The transverse-field Ising model on a gyroelongated triangular bipyramid, at Γ = 0.5

With Pauli matrices on 8 sites, H = C − Γ Σ Xᵢ and C = Σ J ZᵢZⱼ over 18 bonds:
J = 1 on the path 1–2–…–6, 1–3, 1–4, 1–5, 1–7, 2–5, 2–6, 2–7, 3–6, 3–7, 4–6, 4–8, 5–8, 6–8
Bound the lowest energy E₀.

Bounds are rounded outwards (lower ones down, upper ones up), and the values g(b) are rounded down before they are summed. Errors come from the printed bounds.

C is least, −6, in 20 configurations, such as {2,3,4,5} down, which frustrates 1–7, 2–3, 2–5, 3–4, 4–5, 6–8. So −6 − 8×0.5 = −10 ≤ E₀ ≤ −6. Give each site half of its bonds' energy, of size at most ½Σ|J|. Xᵢ anticommutes with that, so E₀ ≥ −2×√(0.5² + 1.5²) − 6×√(0.5² + 2.5²) ≥ −18.460. That ignores frustration. Sharing out only 0.1C, and bounding the rest by C's minimum, E₀ ≥ −0.9×6 − 2×√(0.5² + 0.15²) − 6×√(0.5² + 0.25²) ≥ −9.799.

No off-diagonal element is positive, so E₀ ≥ min Hψ/ψ over configurations, for any ψ > 0 (Barta). Take ψ = r^(C/2) with r = 0.67. If flipping site i raises C by 2bᵢ, then Hψ/ψ = Σ g(bᵢ) with g(b) = −b/2 − 0.5×0.67ᵇ, which is at least −2.568 at b = 5, −1.651 at 3, −0.835 at 1, −0.247 at −1, −0.163 at −3, −1.204 at −5. The worst configuration at each value of C:
C | configurations | down spins of the worst | Hψ/ψ
−6 | 20 | {2,3,4,5} | 2g(3) + 6g(1) ≥ −8.312
−4 | 48 | {2,4,7} | g(5) + g(3) + 3g(1) + 3g(−1) ≥ −7.465
−2 | 48 | {2,4} | 2g(5) + 6g(−1) ≥ −6.618
0 | 52 | {1…5} | 2g(3) + g(1) + 4g(−1) + g(−3) ≥ −5.288
2 | 42 | {4,7} | g(5) + g(3) + 3g(−1) + 3g(−3) ≥ −5.449
4 | 12 | {1,2,7} | 3g(1) + 2g(−1) + 3g(−3) ≥ −3.488
6 | 16 | {1,7} | g(3) + g(1) + 2g(−1) + 3g(−3) + g(−5) ≥ −4.673
8 | 12 | {1} | g(5) + g(−1) + 5g(−3) + g(−5) ≥ −4.834
12 | 4 | {7} | g(3) + 4g(−3) + 3g(−5) ≥ −5.915
18 | 2 | {} | 2g(−3) + 6g(−5) ≥ −7.55
So Barta's bound is E₀ ≥ −8.312.

The eigenvector certifies −7.53787 ≤ E₀ ≤ −7.53786. It has mean X ≈ 0.63, and weight ≈ 0.61 on the 20 minima of C. Optimized Barta and Rayleigh bounds, with sizes counted after symmetry, and errors from that upper end relative to the 1.53786 that it gains below −6:
  log ψ ∝ C (1 parameter): −8.294 (49%) and −7.468 (4.5%)
  a weight per bond (3 parameters): −8.256 (47%) and −7.473 (4.2%)
  + ZᵢZⱼ at distance 2 (5 parameters): −8.006 (30%) and −7.516 (1.4%)
  + all ZᵢZⱼ (6 parameters): −7.926 (25%) and −7.519 (1.2%)
  + any function of each bᵢ (10 parameters): −7.590 (3.4%) and −7.5353 (0.17%)
Minimizing ⟨H⟩ subject only to ⟨O†O⟩ ≥ 0 needs no enumeration. It gives −8.420 (57%; 20 moments) with O spanned by 1 and single Paulis, −8.234 (45%; 42 moments) with bond ZZ too and −7.585 (3.1%; 219 moments, 0.6 s) with all bond strings.

The two simple lower bounds at other fields, each retuned, with wC shared out among the sites and the rest bounded by C's minimum:
Γ | w | anticommutation ≥ | r | Barta ≥ | E₀ ≤
0.25 | 0.05 | −7.90 | 0.583 | −6.98 | −6.46
1 | 0.15 | −13.56 | 0.754 | −11.39 | −10.48
3 | 0.45 | −28.68 | 0.8761 | −25.81 | −25.13
10 | 1 | −82.08 | 0.9546 | −80.71 | −80.40